Contact forces on a line: energy bounds for ABCD with masses 1 : 1 : 3 : 1

Particles on a continuous line, at zero total momentum, have H = Σpᵢ²/2mᵢ − Σgᵢⱼ δ(xᵢ − xⱼ), with ħ = 1, masses m_A = 1, m_B = 1, m_C = 3 and m_D = 1, and couplings g_AB = 3, g_AC = 2, g_AD = 2, g_BC = 3, g_BD = 3 and g_CD = 2. Bound the bottom E of the spectrum of ABCD, and test its stability.

Bounds given as decimals are rounded outwards (lower ones down, upper ones up), and decimal values of ε down. Percentages come from the printed numbers.

Pairs. If the kinetic energy is shared out as Σaᵢⱼpᵢⱼ², with pᵢⱼ conjugate to xᵢ − xⱼ, each attractive pair contributes at least −g²/4a. With μ the reduced mass, the naive a = 1/(6μ) drops the pairs' overall motion, and Hall and Post's a = (mᵢ + mⱼ)/(2μΣm) does not. Their optimized version also mixes spectators' momenta into each pᵢⱼ (particles are numbered alphabetically). Percentages are gaps to the best upper bound, relative to its size.
The attractive pairs AB, AC, AD, BC, BD and CD get a = (1/3, 2/9, 1/3, 2/9, 1/3, 2/9) and E ≥ −27/4 − 9/2 − 3 − 81/8 − 27/4 − 9/2 = −285/8 (82%), or a = (1/3, 4/9, 1/3, 4/9, 1/3, 4/9) and E ≥ −27/4 − 9/4 − 3 − 81/16 − 27/4 − 9/4 = −417/16 (33%). With p₁₂ = (p₁ − p₂)/2 − (1/13)(p₃ + p₄), p₁₃ = (p₁ − p₃)/2 − (2/11)(p₂ + p₄), p₁₄ = (p₁ − p₄)/2, p₂₃ = (p₂ − p₃)/2 − (1/9)(p₁ + p₄), p₂₄ = (p₂ − p₄)/2 + (1/13)(p₁ + p₃) and p₃₄ = (p₃ − p₄)/2 + (2/11)(p₁ + p₂), the shares can be a = (0.5151, 0.3078, 0.3708, 0.4199, 0.5151, 0.3078), rounded down, and E ≥ −23.29 (19%).

Orderings. Cut space into the orderings of the particles, and split each contact's g into shares y and y′ for the two orderings that meet there. In one ordering, give the particles numbers u that step up by y from left to right. Completing the squares |∂ᵢΨ + 2mᵢuᵢΨ|², with Σmu shifted to 0, absorbs those shares and leaves the energy ε = −2[Σmu² − (Σmu)²/Σm], so E ≥ min ε. One choice is y = g/2. Another is Barta's, 2mᵢuᵢ = −∂ᵢ ln ψ for ψ = exp(−Σκᵢⱼ|xᵢ − xⱼ|) with κ = μg, and then ε is ψ's local energy. Mirror images are counted together.
Here κ = 3/2 (AB), 3/2 (AC), 1 (AD), 9/4 (BC), 3/2 (BD) and 3/2 (CD).
ordering | ε for y = g/2 | 2mu from ψ | its ε
ABCD | −245/12 | −4, −9/4, 9/4, 4 | −155/8
ABDC | −111/4 | −4, −9/4, 1, 21/4 | −125/8
ACBD | −245/12 | −4, −9/4, 9/4, 4 | −155/8
ACDB | −173/12 | −4, −9/4, 1, 21/4 | −185/8
ADBC | −365/12 | −4, −2, 3/4, 21/4 | −119/8
ADCB | −55/4 | −4, −2, 3/4, 21/4 | −191/8
BACD | −173/12 | −21/4, −1, 9/4, 4 | −185/8
BADC | −245/12 | −21/4, −1, 1, 21/4 | −155/8
BCAD | −55/4 | −21/4, −3/4, 2, 4 | −191/8
BDAC | −245/12 | −21/4, −1, 1, 21/4 | −155/8
CABD | −111/4 | −21/4, −1, 9/4, 4 | −125/8
CBAD | −365/12 | −21/4, −3/4, 2, 4 | −119/8
Halving is limited by ADBC, where u = (0, 1, 5/2, 4) and E ≥ −2[221/4 − (31/2)²/6] = −365/12 (56%). Barta's choice is limited by ADCB, and gives E ≥ −191/8 (22%).

Best shares. Maximizing min ε, with y + y′ ≥ g at each contact, is a convex problem, whose solution is rounded here. The last column compares its multipliers with the orderings' probabilities in the best one-term trial state, each rounded so that they add up to 1.
ordering | y | ε | probability
ABCD | 1.075, 1.5, 1.443 | −19.62 | 0.109 / 0.108
ABDC | 1.079, 1.64, 0.557 | −19.62 | 0.068 / 0.076
ACBD | 1.443, 1.5, 1.075 | −19.62 | 0.109 / 0.108
ACDB | 1.41, 0.887, 1.925 | −19.62 | 0.095 / 0.087
ADBC | 1, 1.36, 0.921 | −19.63 | 0.069 / 0.079
ADCB | 1, 1.113, 2.079 | −19.62 | 0.099 / 0.089
BACD | 1.925, 0.887, 1.41 | −19.62 | 0.095 / 0.087
BADC | 1.921, 1, 0.59 | −19.62 | 0.060 / 0.061
BCAD | 2.079, 1.113, 1 | −19.62 | 0.099 / 0.089
BDAC | 1.921, 1, 0.59 | −19.62 | 0.060 / 0.061
CABD | 0.557, 1.64, 1.079 | −19.62 | 0.068 / 0.076
CBAD | 0.921, 1.36, 1 | −19.63 | 0.069 / 0.079
So E ≥ −19.63, and with six decimals in y, E ≥ −19.617 (0.44%, 0.09 s).

Upper bounds. The state exp(−Σ c × gap between neighbours) is continuous if each rate c depends only on the two groups that the gap separates, and an ordering then has weight Π1/c, as does its mirror image.
Barta's ψ has c = 4 (A|BCD), 21/4 (B|ACD), 21/4 (C|ABD), 4 (D|ABC), 25/4 (AB|CD), 25/4 (AC|BD) and 6 (AD|BC), and the weighted mean of its ε gives E ≤ −155/8. Rates (4, 5, 5.7, 4, 6.3, 6.3, 6.1) give −19.473, and a sum of six such terms gives −19.532 (10 s).

Result. The same method bounds the fragments, whose energies are the break-up thresholds. For the whole cluster, −19.617 ≤ E ≤ −19.532. The thresholds obey E(ABC) ≥ −9.482, E(BCD) ≥ −9.482, E(ABD) ≥ −7.208 and E(ACD) ≥ −5.340, and the rest are no lower than the last, so ABCD is stable by at least 10.